Moments of a positive wave function for a sextic potential on the line

(a) A particle on the line has H = −d²/dx² + V with V = x⁶/4 − x⁴/2 − 4x² (ħ²/2m = 1). E₀ is its lowest energy among odd states. Enclose E₀ by the method of Handy and Bessis, with no trial state.
(b) As in (a), with V = x⁶/4 − 2x⁴ − 4x².

Bounds are rounded outwards (lower ones down, upper ones up). Gaps and percentages come from the rounded numbers as printed.

(a) Writing ψ = xf(|x|) makes f a radial function in 3 dimensions, with ∇²f = f″ + 2f′/x and weight x². Below, x stands for |x|.

The lowest eigenfunction f is positive, so μₙ = (x²ⁿ e^(x²/4 − x⁴/8), f) are moments of a positive measure; set μ₀ = 1. Moving H onto the test function gives Eμₙ = (H(x²ⁿ e^(x²/4 − x⁴/8)), f), which fixes each next moment.

Eμ₀ = −3μ₀/2 − 7μ₁/4 gives μ₁ = (−4E − 6)/7. Now μ₁ ≥ 0, that is E ≤ −1.5.

Eμ₁ = −6μ₀ − 7μ₁/2 + μ₂/4 gives μ₂ = (−16E² − 80E + 84)/7. By Cauchy–Schwarz, μ₀μ₂ − μ₁² ≥ 0, that is −16E² − 76E + 69 ≥ 0. Its real zeros are near −5.52986 and 0.780. It is negative for E ≤ −5.53, so E₀ > −5.53.

Eμ₂ = −20μ₁ − 11μ₂/2 + 9μ₃/4 gives μ₃ = (−64E³ − 672E² − 1744E + 1368)/63. By Cauchy–Schwarz, μ₁μ₃ − μ₂² ≥ 0, that is −64E⁴ − 624E³ − 700E² + 3936E − 2241 ≥ 0. Its real zeros are near −6.43, −5.42538, 0.731 and 1.37. It is negative on [−5.425, −1.5], so E₀ < −5.425.

Eμ₃ = −42μ₂ − 15μ₃/2 + 17μ₄/4 gives μ₄ = (−256E⁴ − 4608E³ − 51328E² − 167808E + 168048)/1071. By Cauchy–Schwarz, μ₂μ₄ − μ₃² ≥ 0, that is −256E⁶ − 4800E⁵ − 7472E⁴ + 162240E³ + 291944E² − 1302660E + 743985 ≥ 0. Its real zeros are near −14.0, −6.47, −5.48062, 0.744, 1.65 and 4.78. It is negative on [−5.53, −5.481], so E₀ > −5.481.

So −5.481 ≤ E₀ ≤ −5.425, a gap of 1.3% of the height above the bottom of the well (4.30). Numerically (uncertified) E₀ ≈ −5.4565. On the same scale the lower bounds −5.530 and −5.481 miss it by 1.7% and 0.57%, and the upper bounds −1.500 and −5.425 by 92% and 0.73%.

(b) The lowest eigenfunction f is positive, so μₙ = (x²ⁿ e^(x² − x⁴/8), f) are moments of a positive measure; set μ₀ = 1. Moving H onto the test function gives Eμₙ = (H(x²ⁿ e^(x² − x⁴/8)), f), which fixes each next moment.

Eμ₀ = −6μ₀ − 11μ₁/2 gives μ₁ = (−2E − 12)/11. Now μ₁ ≥ 0, that is E ≤ −6.

Eμ₁ = −6μ₀ − 14μ₁ − 7μ₂/2 gives μ₂ = (4E² + 80E + 204)/77. By Cauchy–Schwarz, μ₀μ₂ − μ₁² ≥ 0, that is 4E² + 136E + 309 ≥ 0. Its real zeros are near −31.552 and −2.45. It is negative on [−31.5, −6], so E₀ < −31.5.

Eμ₂ = −20μ₁ − 22μ₂ − 3μ₃/2 gives μ₃ = (−8E³ − 336E² − 3368E − 5616)/231. By Cauchy–Schwarz, μ₁μ₃ − μ₂² ≥ 0, that is 4E⁴ + 216E³ + 3205E² + 16476E + 21681 ≥ 0. Its real zeros are near −33.7187, −10.8, −7.54 and −1.98. It is negative on [−33.71, −31.5], so E₀ < −33.71.

Eμ₃ = −42μ₂ − 30μ₃ + μ₄/2 gives μ₄ = (−16E⁴ − 1152E³ − 25888E² − 193152E − 285552)/231. By Cauchy–Schwarz, μ₂μ₄ − μ₃² ≥ 0, that is −4E⁶ − 360E⁵ − 11933E⁴ − 181080E³ − 1261624E² − 3508920E − 3223395 ≥ 0. Its real zeros are near −34.34567, −23.7, −16.0, −11.2, −2.85 and −1.94. It is negative for E ≤ −34.346, so E₀ > −34.346.

So −34.346 ≤ E₀ ≤ −33.710, a gap of 8.1% of the height above the bottom of the well (7.81). Numerically (uncertified) E₀ ≈ −34.2903. On the same scale the lower bound misses it by 0.71%, and the upper bounds −6.000, −31.500 and −33.710 by 362%, 36% and 7.4%.